Weighted cluster bounds for the Hubbard model on the square lattice of plaquettes at n = 1

Spin-½ electrons move on an infinite two-dimensional lattice with sites A, B, C and D in each cell. Each cell's bonds, with the far end's cell offset in brackets, are of two types:
  α (in plaquettes): A–B, A–C, B–D, C–D, with t = 1
  β (between plaquettes): B–A(1,0), D–C(1,0), C–A(0,1), D–B(0,1), with t = 0.8
Each site has four bonds.

  H = −Σ_bonds t T_ij + Σ_sites (U/2) q_i²,

with T_ij = Σ_σ (c†_iσ c_jσ + h.c.) and q_i = n_i − 1. Here U = 6. There is n = 1 electron per site, and e is the ground-state energy per site. How well do clusters of 2 to 8 sites, and stars, bound e from below?

Bounds are rounded outwards (lower ones down, upper ones up), and levels are rounded down unless marked “about”. Unless stated otherwise, gaps and percentages come from the printed numbers.

Single bonds. Sharing each site's terms equally among its bonds writes H as a sum of two-site operators h.
  α, 4 per cell: h = −T_12 + 0.75(q_1² + q_2²). Its covalent and even ionic singlets form [[0, −2], [−2, 1.5]]. With N = 0 to 4 electrons the lowest levels are 1.5, −0.25, 0.75 − 0.25√73 ≥ −1.3861, −0.25 and 1.5.
  β, 4 per cell: h = −0.8 T_12 + 0.75(q_1² + q_2²). Its covalent and even ionic singlets form [[0, −1.6], [−1.6, 1.5]]. The levels are 1.5, −0.05, 0.75 − 0.05√1249 ≥ −1.0171, −0.05 and 1.5.
The minima add, so e ≥ [4 × (−1.3861) + 4 × (−1.0171)]/4 = −2.4032.

Stars. Give each site its own terms and half of each of its bonds. Its neighbours then enter through a single orbital 2, with hopping ½√(Σt²).
  Σt² = 2 × 1² + 2 × 0.8², so h = −√0.82 T_12 + 3 q_1², with lowest levels 3, 1.5 − 0.1√307 ≥ −0.2522, 1.5 − 0.1√553 ≥ −0.8516, 1.5 − 0.1√307 ≥ −0.2522 and 3 for N = 0 to 4.
So e ≥ 4 × (−0.8516)/4 = −0.8516.

Upper bounds come from trial states. Uncorrelated sites, filled at random so as to minimize just the on-site terms, have energy 0. A Hartree–Fock state (local spins up to 0.43, hardly any net spin) gives e ≤ −0.4953. Separate strips holding 7/8 of the bonds, in matrix-product states of bond dimension 120, give e ≤ −0.5058. A gap is the distance from a lower bound to −0.5058, relative to the energy 0.5058 gained over the uncorrelated sites.

Anderson's clusters. Averaging a ground state over the lattice's symmetries keeps its energy and gives equivalent terms equal means. All sites are equivalent. So if a cluster operator h has the same total coefficient, for each type of term, as one cell of H, then 4e = ⟨h⟩, which is at least the lowest level λ of h over all sectors of particle number and Sᶻ. Particle–hole symmetry makes a chemical potential unnecessary. A cluster's means refer to the lowest state of h, or to a mixture if there are several. The table gives the lower bound on e when each total is shared equally, and when the shares are optimized. Sites are named by position, so B10 is site B of cell (1,0).
row | sites | shape | bonds | largest sector | equal weights | optimized | gap | seconds
(a) | B00 D00 A10 | path | 1α 1β | 9 | −1.5884 | −1.4483 | 186% | <0.1
(b) | B00 D00 A10 C10 | 4-ring | 2α 2β | 36 | −1.0892 | −1.0892 | 115% | <0.1
(c) | A00 B00 D00 A10 | star | 2α 1β | 36 | −1.3552 | −1.0905 | 116% | <0.1
(d) | A00 B00 C00 D00 A01 | 4-ring, one dangling site | 4α 1β | 100 | −1.4593 | −1.0788 | 113% | 0.1
(e) | B00 C00 D00 B01 C10 | star | 2α 2β | 100 | −1.1378 | −0.8472 | 67% | <0.1
(f) | A00 B00 C00 D00 A01 B01 | two 4-rings | 5α 2β | 400 | −1.1392 | −0.8933 | 77% | 0.2
(g) | A00 B00 C00 D00 B01 C10 | 4-ring, two dangling sites | 4α 2β | 400 | −1.0778 | −0.8225 | 63% | 0.2
(h) | A00 B00 C00 D00 A01 B01 C01 | two 4-rings, one dangling site | 6α 2β | 1225 | −1.1862 | −0.8679 | 72% | 1
(i) | A00 B00 C00 D00 A01 B01 C10 | two 4-rings, one dangling site | 5α 3β | 1225 | −0.9766 | −0.7877 | 56% | 1
(j) | A00 B00 C00 D00 A01 B01 C01 D01 | three 4-rings | 8α 2β | 4900 | −1.2544 | −0.8530 | 69% | 3
(k) | B01 D01 C10 A11 B11 C11 D11 A12 | two 4-rings, two dangling sites | 5α 4β | 4900 | −0.9754 | −0.7490 | 48% | 6
With equal weights (d), (e), (f), (h) and (j) each lose to some smaller cluster. Optimized, (e) with 5 sites beats every equal-weight row. At equal size, optimized (e) beats (d), (g) beats (f) and (k) beats (j) despite having fewer bonds.

Number the sites as listed, from 1. Row (a) has bonds α 12, β 13. Its optimized weights round to
  h = −4 T_12 − 3.2 T_13 + 10.37 q_1² + 2.12 q_2² − 0.49 q_3².
With 0, 1, 2, … electrons the lowest levels are about 12.00, −0.67, −5.796, −5.793, −5.796, −0.67, 12.00. The proved minimum gives e ≥ −5.7957/4 ≥ −1.4490. A separate certificate, not shown, has less rounded coefficients, and its own minimum over all particle numbers gives −1.4483.

Row (e) has bonds α 13 23, β 34 35. Its optimized weights round to
  h = −4(T_13 + T_23)/2 − 3.2(T_34 + T_35)/2 + 0.78(q_1² + q_2²)/2 + 11.22 q_3².
The levels are about 12.00, −0.31, −3.01, −3.29, −3.389, −3.389, −3.389, −3.29, −3.01, −0.31, 12.00. The proved minimum gives e ≥ −3.3887/4 ≥ −0.8472.

Row (g) has bonds α 12 13 24 34, β 45 46. Its optimized weights round to
  h = −0.48(T_12 + T_13)/2 − 3.52(T_24 + T_34)/2 − 3.2(T_45 + T_46)/2 + 0.28 q_1² + 1.32(q_2² + q_3²)/2 + 9.8 q_4² + 0.6(q_5² + q_6²)/2.
The levels are about 12.00, 1.11, −1.74, −2.28, −2.78, −3.10, −3.290, −3.10, −2.78, −2.28, −1.74, 1.11, 12.00. The proved minimum gives e ≥ −3.2899/4 ≥ −0.8225.

Row (i) has bonds α 12 13 24 34 56, β 35 46 47. In its certificate, h is the sum over rows of the coefficient times the average of the operators.
operators | equal share | mean at equal shares (uncertified) | optimized coefficient, rounded
T_ij on α bonds, total −4:
  T_12 | 1/5 | 1.13 | −0.18
  T_13 | 1/5 | 0.74 | −0.36
  T_24 | 1/5 | 0.60 | −1.24
  T_34 | 1/5 | 0.30 | −1.82
  T_56 | 1/5 | 0.70 | −0.4
T_ij on β bonds, total −3.2:
  T_35 | 1/3 | 1.24 | −0.56
  T_46 | 1/3 | 0.89 | −1.53
  T_47 | 1/3 | 1.21 | −1.11
q_i², total 12:
  q_1² | 1/7 | 0.19 | 0.12
  q_2² | 1/7 | 0.17 | 0.54
  q_3² | 1/7 | 0.23 | 2.07
  q_4² | 1/7 | 0.28 | 7.51
  q_5² | 1/7 | 0.22 | 0.58
  q_6² | 1/7 | 0.17 | 0.95
  q_7² | 1/7 | 0.16 | 0.23
The levels are about 12.00, 3.34, −0.17, −1.26, −2.08, −2.67, −2.96, −3.151, −2.96, −2.67, −2.08, −1.26, −0.17, 3.34, 12.00. The proved minimum gives e ≥ −3.1506/4 ≥ −0.7877. Equal weights let ⟨T_12⟩ exceed ⟨T_34⟩ by 0.83, and the optimum brings both to about 0.75.

Reweighting (i) gains 0.1889, or 40% of its gap at equal weights. By the unrounded bounds of separate runs, reweighting only T_ij gives 26% of that gain and only q_i² gives 21%.

The gap 0.2819 of (i) splits among the terms of H by the difference of their uncertified means:
term | coefficient per site | mean in the bound | in the best trial state | part of the gap
T_ij on α bonds | −1 | 0.7528 | 0.6156 | 0.1372
T_ij on β bonds | −0.8 | 0.8019 | 0.3290 | 0.3783
q_i² | 3 | 0.2022 | 0.1243 | −0.2337
These approximate parts add up to 0.2818.

Result: −0.7490 ≤ e ≤ −0.5058, a gap of 48%. The lower bound comes from row (k), by a separate certificate that is not shown. The best mean-field energy found, −0.4953, is too high by 0.0105 to 0.2537.